Lower bounds from smaller clusters, for charges (−1, +2, +1, −1, −1) of masses (2, 1.5, 1.5, 1.5, 1) in a plane

Five point charges move in a continuous plane, with H = Σ pᵢ²/2mᵢ + Σᵢ<ⱼ qᵢqⱼ/rᵢⱼ and ħ = 1. Particles 1 to 5 have charges −1, +2, +1, −1, −1 and masses 2, 1.5, 1.5, 1.5, 1. E is the bottom of the spectrum, at zero total momentum. Labels such as 12 name groups of particles. Bound E by splitting H.

Bounds are rounded outwards (lower ones down, upper ones up), with each ν in the sums over pairs rounded down. Gaps, and percentages of them, come from the printed numbers.

If H is split into pieces, E is at least the sum of their ground energies. An attraction −g/r with kinetic energy νk²/2, where the momentum k is conjugate to the separation, has the ground energy −2g²/ν. An isolated pair has ν = 1/mᵢ + 1/mⱼ:
attracting pairs | g | ν | energy alone
12 | 2 | 7/6 | −48/7
13 | 1 | 7/6 | −12/7
24 | 2 | 4/3 | −6
25 | 2 | 5/3 | −4.8
34 | 1 | 4/3 | −1.5
35 | 1 | 5/3 | −1.2

Drop the repulsions (14, 15, 23, 45) and divide each particle's kinetic energy equally among its attractions. Rounded down, the pairs get ν₁₂ = ν₁₃ = 0.4722; ν₂₄ = ν₃₄ = 5/9; ν₂₅ = ν₃₅ = 13/18, so E ≥ −2[4/0.4722 + 1/0.4722 + 4/(5/9) + 4/(13/18) + 1/(5/9) + 1/(13/18)] ≥ −53.024. Better, particle 1 gives 0.77 to 12 and 0.23 to 13; 2 gives 0.59 to 12, 0.38 to 24 and 0.03 to 25; 3 gives 0.41 to 13, 0.37 to 34 and 0.22 to 35; 4 gives 0.78 to 24 and 0.22 to 34; 5 gives 0.76 to 25 and 0.24 to 35. Then ν₁₂ = 0.7783; ν₁₃ = 0.3883; ν₂₄ = 0.7733; ν₂₅ = 0.78; ν₃₄ = 0.3933; ν₃₅ = 0.3866, and E ≥ −2[4/0.7783 + 1/0.3883 + 4/0.7733 + 4/0.78 + 1/0.3933 + 1/0.3866] ≥ −46.290.

At zero total momentum p₁ can be eliminated, and any combination Σcₙpₙ with cⱼ − cᵢ = 1 (and c₁ = 0) is conjugate to the separation of i and j. A semidefinite program picks
k₁₂ = p₂ + 0.475p₃ + 0.645p₄ + 0.636p₅, ν₁₂ = 0.954
k₁₃ = 0.297p₂ + p₃ + 0.413p₄ + 0.425p₅, ν₁₃ = 0.604
k₂₄ = −0.293p₂ + 0.154p₃ + 0.707p₄ + 0.01p₅, ν₂₄ = 1.05
k₂₅ = −0.216p₂ + 0.122p₃ + 0.002p₄ + 0.784p₅, ν₂₅ = 1.24
k₃₄ = 0.095p₂ − 0.529p₃ + 0.471p₄ − 0.018p₅, ν₃₄ = 0.636
k₃₅ = 0.073p₂ − 0.419p₃ − 0.006p₄ + 0.581p₅, ν₃₅ = 0.708
To three decimals, Σνk² is 1.165p₂² + 1.165p₃² + 1.166p₄² + 1.496p₅² + 0.998p₂·p₃ + 0.999p₂·p₄ + 0.998p₂·p₅ + 0.999p₃·p₄ + 0.998p₃·p₅ + 0.998p₄·p₅, and twice the kinetic energy is 1.167p₂² + 1.167p₃² + 1.167p₄² + 1.5p₅² + p₂·p₃ + p₂·p₄ + p₂·p₅ + p₃·p₄ + p₃·p₅ + p₄·p₅. Unrounded, the latter minus the former is positive semidefinite. So E ≥ −2[4/0.954 + 1/0.604 + 4/1.05 + 4/1.24 + 1/0.636 + 1/0.708] ≥ −31.738.

A triple can also keep part of a repulsion. Each takes a positive part of the kinetic form, which fixes its three ν (rounded here, with their shares of the isolated values; the rest of each is spent in triples that lack that pair). Its energy is at least inf (hφ)/φ for its Hamiltonian h and any φ > 0 (Barta). Here log φ is a polynomial of 255 terms in compactified distances, and Bernstein expansions verify the infimum. With optimized shares:
123: potential −0.6/r₁₂ − 0.96/r₁₃ + 0.88/r₂₃, with ν₁₂ = 0.3559 (31%), ν₁₃ = 0.7493 (64%), ν₂₃ = 0.1889 (14%). Its pair 13 alone would have −2.460, and the triple is above −2.5061.
124: potential −0.74/r₁₂ − 0.96/r₂₄ + 1/r₁₄, with ν₁₂ = 0.3989 (34%), ν₂₄ = 0.5923 (44%), ν₁₄ = 0.1667 (14%). Its pair 24 alone would have −3.112, and the triple is above −3.1812.
125: potential −0.66/r₁₂ − 0.94/r₂₅ + 0.95/r₁₅, with ν₁₂ = 0.3664 (31%), ν₂₅ = 0.6703 (40%), ν₁₅ = 0.2247 (15%). Its pair 25 alone would have −2.636, and the triple is above −2.6817.
245: potential −0.54/r₂₄ − 0.68/r₂₅ + 0.75/r₄₅, with ν₂₄ = 0.3247 (24%), ν₂₅ = 0.4839 (29%), ν₄₅ = 0.1718 (10%). Its pair 25 alone would have −1.911, and the triple is above −1.9437.
135: potential −0.04/r₁₃ − 0.07/r₃₅ + 0.05/r₁₅, with ν₁₃ = 0.03895 (3.3%), ν₃₅ = 0.07595 (4.6%), ν₁₅ = 0.01090 (0.73%). Its pair 35 alone would have −0.1290, and the triple is above −0.1505, by a smaller φ of 71 terms.
345: potential −0.2/r₃₄ − 0.3/r₃₅ + 0.25/r₄₅, with ν₃₄ = 0.1963 (15%), ν₃₅ = 0.3179 (19%), ν₄₅ = 0.0404 (2.4%). Its pair 35 alone would have −0.5662, and the triple is above −0.6092.
234: potential −0.5/r₂₄ − 0.8/r₃₄ + 0.7/r₂₃, with ν₂₄ = 0.3500 (26%), ν₃₄ = 0.7071 (53%), ν₂₃ = 0.1328 (10%). Its pair 34 alone would have −1.810, and the triple is above −1.8962.
235: potential −0.38/r₂₅ − 0.63/r₃₅ + 0.42/r₂₃, with ν₂₅ = 0.3876 (23%), ν₃₅ = 0.7065 (42%), ν₂₃ = 0.0845 (6.3%). Its pair 35 alone would have −1.124, and the triple is above −1.4141, by a smaller φ of 71 terms.
No attraction goes to 134. So E ≥ −2.5061 − 3.1812 − 2.6817 − 1.9437 − 0.1505 − 0.6092 − 1.8962 − 1.4141 ≥ −14.383.

From above, 300 correlated Gaussians give E ≤ −11.516, in ball arithmetic. Relative to that energy:
pieces | E ≥ | gap | seconds
pairs, equal shares | −53.024 | 360% | –
pairs, tuned shares | −46.290 | 302% | –
pairs, mixed momenta | −31.738 | 176% | 0.05
triples | −14.383 | 25% | 600
Thus −14.383 ≤ E ≤ −11.516, from the row for triples. Triples close 86% of the gap that pairs leave.

The rest is uncertified. The triples' own trial energies add up to −14.030, so up to about 12% of their gap comes from bounding them, and the rest from the splitting. With the repulsions dropped, the best triples would give about −30.5. In the Gaussian state the repulsion is 2.77 (14), 2.09 (15), 3.52 (23) and 1.90 (45), or 51% of the pairs' gap of 20.222. Each triple's mean in that state exceeds its bound. The last column is the loss, relative to |E|, of the best splitting without that triple and its copies.
triple | mean | excess, over all copies | loss without it
123 | −2.1029 | 0.4032 | 7.1%
124 | −2.6773 | 0.5039 | 18%
125 | −2.2345 | 0.4472 | 10%
245 | −1.5488 | 0.3949 | 6.6%
135 | −0.0691 | 0.0814 | under 0.5%
345 | −0.3187 | 0.2905 | under 0.5%
234 | −1.5439 | 0.3523 | 4.7%
235 | −1.0216 | 0.3925 | 1.8%

The relaxations' optimal ⟨1/r⟩, beside the Gaussian state's:
pairs | coupling | pairs' optimum | triples' optimum | Gaussians
12 | −2 | 8.39 | 5.1 | 5.72
13 | −1 | 6.62 | 3.5 | 2.26
14 | +1 | dropped | 1.9 | 2.77
15 | +1 | dropped | 1.6 | 2.09
23 | +2 | dropped | 1.7 | 1.76
24 | −2 | 7.62 | 4.6 | 4.55
25 | −2 | 6.45 | 3.6 | 2.97
34 | −1 | 6.29 | 3.3 | 2.30
35 | −1 | 5.65 | 3.0 | 2.26
45 | +1 | dropped | 1.5 | 1.90